An exotic atom with one τ⁻, two p̄ and two π⁻ around a charge 8

One τ⁻, two p̄ and two π⁻, with masses rounded to 13, 6.7 and 1, move in the continuum around a fixed point charge, with Coulomb forces alone: H = Σ (pᵢ²/(2mᵢ) − 8/rᵢ) + Σ 1/rᵢⱼ. The p̄ are spin-½ fermions. The π⁻ are bosons. Bound the lowest energy E.

Final and intermediate bounds are rounded outwards (lower ones down, upper ones up). Gaps come from the printed bounds.

1. No repulsion. The 1s orbitals have exponents 104, 53.6 and 8 and energies −416, −214.4 and −32, so E ≥ −416 − 2·214.4 − 2·32 = −908.8.

2. Pair projections. By Cauchy–Schwarz, 1/rᵢⱼ is at least 1/⟨rᵢⱼ⟩ times the projector on both being in 1s. For 1s exponents a and b, ⟨r⟩ = 3/(2a) + 3/(2b) − (3a² + 7ab + 3b²)/(2(a + b)³). With lengths in units of 1/8:
τ⁻p̄: ⟨r⟩ = 3/26 + 3/13.4 − (3·13² + 7·13·6.7 + 3·6.7²)/(2·19.7³) ≤ 0.2575, and 8/0.2575 ≥ 31.06
τ⁻π⁻: ⟨r⟩ = 3/26 + 3/2 − (3·13² + 7·13 + 3·1²)/(2·14³) ≤ 1.506, and 8/1.506 ≥ 5.31
p̄p̄: ⟨r⟩ = 35/(16·6.7) ≤ 0.3265, and 8/0.3265 ≥ 24.50
p̄π⁻: ⟨r⟩ = 3/13.4 + 3/2 − (3·6.7² + 7·6.7 + 3·1²)/(2·7.7³) ≤ 1.522, and 8/1.522 ≥ 5.25
π⁻π⁻: ⟨r⟩ = 35/16 ≤ 2.188, and 8/2.188 ≥ 3.65
Leaving 1s costs at least 312 for τ⁻, 160.8 for p̄ and 24 for π⁻. The projectors commute, so it's enough to list the extra energy by how many of each species stay in 1s:
(1, 2, 2): 2·31.06 + 2·5.31 + 24.50 + 4·5.25 + 3.65 = 121.89
(1, 2, 1): 24 + 2·31.06 + 5.31 + 24.50 + 2·5.25 = 126.43
(1, 2, 0): 2·24 + 2·31.06 + 24.50 = 134.62
(1, 1, 2): 160.8 + 31.06 + 2·5.31 + 2·5.25 + 3.65 = 216.63
(0, 2, 2): 312 + 24.50 + 4·5.25 + 3.65 = 361.15
In all other cases the excitations alone cost more than the first row. The least is at (1, 2, 2), so E ≥ −908.8 + 121.89 ≥ −787.0.

3. A trial state. The orbital e^(−ar) has ⟨p²⟩ = a² and ⟨1/r⟩ = a, and repels e^(−br) by ab(a² + 3ab + b²)/(a + b)³. Use e^(−100r) for τ⁻, e^(−47r) for p̄ and e^(−5r) for π⁻, with opposite spins for the two p̄.
τ⁻: 100²/26 − 8·100 ≤ −415.3
p̄: 47²/13.4 − 8·47 ≤ −211.1
π⁻: 5²/2 − 8·5 = −27.5
τ⁻p̄: ⟨1/r⟩ = 100·47·(100² + 3·100·47 + 47²)/147³ ≤ 38.93
τ⁻π⁻: ⟨1/r⟩ = 100·5·(100² + 3·100·5 + 5²)/105³ ≤ 4.98
p̄p̄: ⟨1/r⟩ = 5·47/8 ≤ 29.38
p̄π⁻: ⟨1/r⟩ = 47·5·(47² + 3·47·5 + 5²)/52³ ≤ 4.92
π⁻π⁻: ⟨1/r⟩ = 5·5/8 ≤ 3.13
E ≤ −415.3 − 2·211.1 − 2·27.5 + 2·38.93 + 2·4.98 + 29.38 + 4·4.92 + 3.13 ≤ −752.4.

Result: −787.0 ≤ E ≤ −752.4. The gap is 22.1% of the trial energy's rise above step 1, 156.4. The trial orbitals correspond to charges of about 7.69 for τ⁻, 7.01 for p̄ and 5.00 for π⁻.

Second case. One τ⁻, two p̄ and two π⁻, with masses rounded to 13, 6.7 and 1, move in the continuum around a fixed point charge, with Coulomb forces alone: H = Σ (pᵢ²/(2mᵢ) − 10/rᵢ) + Σ 1/rᵢⱼ.

1. No repulsion. The 1s orbitals have exponents 130, 67 and 10 and energies −650, −335 and −50, so E ≥ −650 − 2·335 − 2·50 = −1420.

2. Pair projections. With lengths in units of 1/10:
τ⁻p̄: ⟨r⟩ = 3/26 + 3/13.4 − (3·13² + 7·13·6.7 + 3·6.7²)/(2·19.7³) ≤ 0.2575, and 10/0.2575 ≥ 38.83
τ⁻π⁻: ⟨r⟩ = 3/26 + 3/2 − (3·13² + 7·13 + 3·1²)/(2·14³) ≤ 1.506, and 10/1.506 ≥ 6.64
p̄p̄: ⟨r⟩ = 35/(16·6.7) ≤ 0.3265, and 10/0.3265 ≥ 30.62
p̄π⁻: ⟨r⟩ = 3/13.4 + 3/2 − (3·6.7² + 7·6.7 + 3·1²)/(2·7.7³) ≤ 1.522, and 10/1.522 ≥ 6.57
π⁻π⁻: ⟨r⟩ = 35/16 ≤ 2.188, and 10/2.188 ≥ 4.57
Leaving 1s costs at least 487.5 for τ⁻, 251.2 for p̄ and 37.5 for π⁻.
(1, 2, 2): 2·38.83 + 2·6.64 + 30.62 + 4·6.57 + 4.57 = 152.41
(1, 2, 1): 37.5 + 2·38.83 + 6.64 + 30.62 + 2·6.57 = 165.56
(1, 2, 0): 2·37.5 + 2·38.83 + 30.62 = 183.28
(1, 1, 2): 251.2 + 38.83 + 2·6.64 + 2·6.57 + 4.57 = 321.02
(0, 2, 2): 487.5 + 30.62 + 4·6.57 + 4.57 = 548.97
In all other cases the excitations alone cost more than the first row. The least is at (1, 2, 2), so E ≥ −1420 + 152.41 ≥ −1267.6.

3. A trial state. Use e^(−127r) for τ⁻, e^(−60r) for p̄ and e^(−7r) for π⁻, with opposite spins for the two p̄.
τ⁻: 127²/26 − 10·127 ≤ −649.6
p̄: 60²/13.4 − 10·60 ≤ −331.3
π⁻: 7²/2 − 10·7 = −45.5
τ⁻p̄: ⟨1/r⟩ = 127·60·(127² + 3·127·60 + 60²)/187³ ≤ 49.63
τ⁻π⁻: ⟨1/r⟩ = 127·7·(127² + 3·127·7 + 7²)/134³ ≤ 6.97
p̄p̄: ⟨1/r⟩ = 5·60/8 = 37.5
p̄π⁻: ⟨1/r⟩ = 60·7·(60² + 3·60·7 + 7²)/67³ ≤ 6.86
π⁻π⁻: ⟨1/r⟩ = 5·7/8 ≤ 4.38
E ≤ −649.6 − 2·331.3 − 2·45.5 + 2·49.63 + 2·6.97 + 37.5 + 4·6.86 + 4.38 ≤ −1220.6.

Result: −1267.6 ≤ E ≤ −1220.6. The gap is 23.6% of the trial energy's rise above step 1, 199.4. The trial orbitals correspond to charges of about 9.77 for τ⁻, 8.96 for p̄ and 7.00 for π⁻.

Third case. One τ⁻, two p̄ and two π⁻, with masses rounded to 13, 6.7 and 1, move in the continuum around a fixed point charge, with Coulomb forces alone: H = Σ (pᵢ²/(2mᵢ) − 20/rᵢ) + Σ 1/rᵢⱼ.

1. No repulsion. The 1s orbitals have exponents 260, 134 and 20 and energies −2600, −1340 and −200, so E ≥ −2600 − 2·1340 − 2·200 = −5680.

2. Pair projections. With lengths in units of 1/20:
τ⁻p̄: ⟨r⟩ = 3/26 + 3/13.4 − (3·13² + 7·13·6.7 + 3·6.7²)/(2·19.7³) ≤ 0.2575, and 20/0.2575 ≥ 77.66
τ⁻π⁻: ⟨r⟩ = 3/26 + 3/2 − (3·13² + 7·13 + 3·1²)/(2·14³) ≤ 1.506, and 20/1.506 ≥ 13.28
p̄p̄: ⟨r⟩ = 35/(16·6.7) ≤ 0.3265, and 20/0.3265 ≥ 61.25
p̄π⁻: ⟨r⟩ = 3/13.4 + 3/2 − (3·6.7² + 7·6.7 + 3·1²)/(2·7.7³) ≤ 1.522, and 20/1.522 ≥ 13.14
π⁻π⁻: ⟨r⟩ = 35/16 ≤ 2.188, and 20/2.188 ≥ 9.14
Leaving 1s costs at least 1950 for τ⁻, 1005 for p̄ and 150 for π⁻.
(1, 2, 2): 2·77.66 + 2·13.28 + 61.25 + 4·13.14 + 9.14 = 304.83
(1, 2, 1): 150 + 2·77.66 + 13.28 + 61.25 + 2·13.14 = 406.13
(1, 2, 0): 2·150 + 2·77.66 + 61.25 = 516.57
(1, 1, 2): 1005 + 77.66 + 2·13.28 + 2·13.14 + 9.14 = 1144.64
(0, 2, 2): 1950 + 61.25 + 4·13.14 + 9.14 = 2072.95
In all other cases the excitations alone cost more than the first row. The least is at (1, 2, 2), so E ≥ −5680 + 304.83 ≥ −5375.2.

3. A trial state. Use e^(−260r) for τ⁻, e^(−128r) for p̄ and e^(−17r) for π⁻, with opposite spins for the two p̄.
τ⁻: 260²/26 − 20·260 = −2600
p̄: 128²/13.4 − 20·128 ≤ −1337.3
π⁻: 17²/2 − 20·17 = −195.5
τ⁻p̄: ⟨1/r⟩ = 260·128·(260² + 3·260·128 + 128²)/388³ ≤ 104.74
τ⁻π⁻: ⟨1/r⟩ = 260·17·(260² + 3·260·17 + 17²)/277³ ≤ 16.88
p̄p̄: ⟨1/r⟩ = 5·128/8 = 80
p̄π⁻: ⟨1/r⟩ = 128·17·(128² + 3·128·17 + 17²)/145³ ≤ 16.57
π⁻π⁻: ⟨1/r⟩ = 5·17/8 ≤ 10.63
E ≤ −2600 − 2·1337.3 − 2·195.5 + 2·104.74 + 2·16.88 + 80 + 4·16.57 + 10.63 ≤ −5265.4.

Result: −5375.2 ≤ E ≤ −5265.4. The gap is 26.5% of the trial energy's rise above step 1, 414.6. The trial orbitals correspond to charges of about 20.0 for τ⁻, 19.1 for p̄ and 17.0 for π⁻.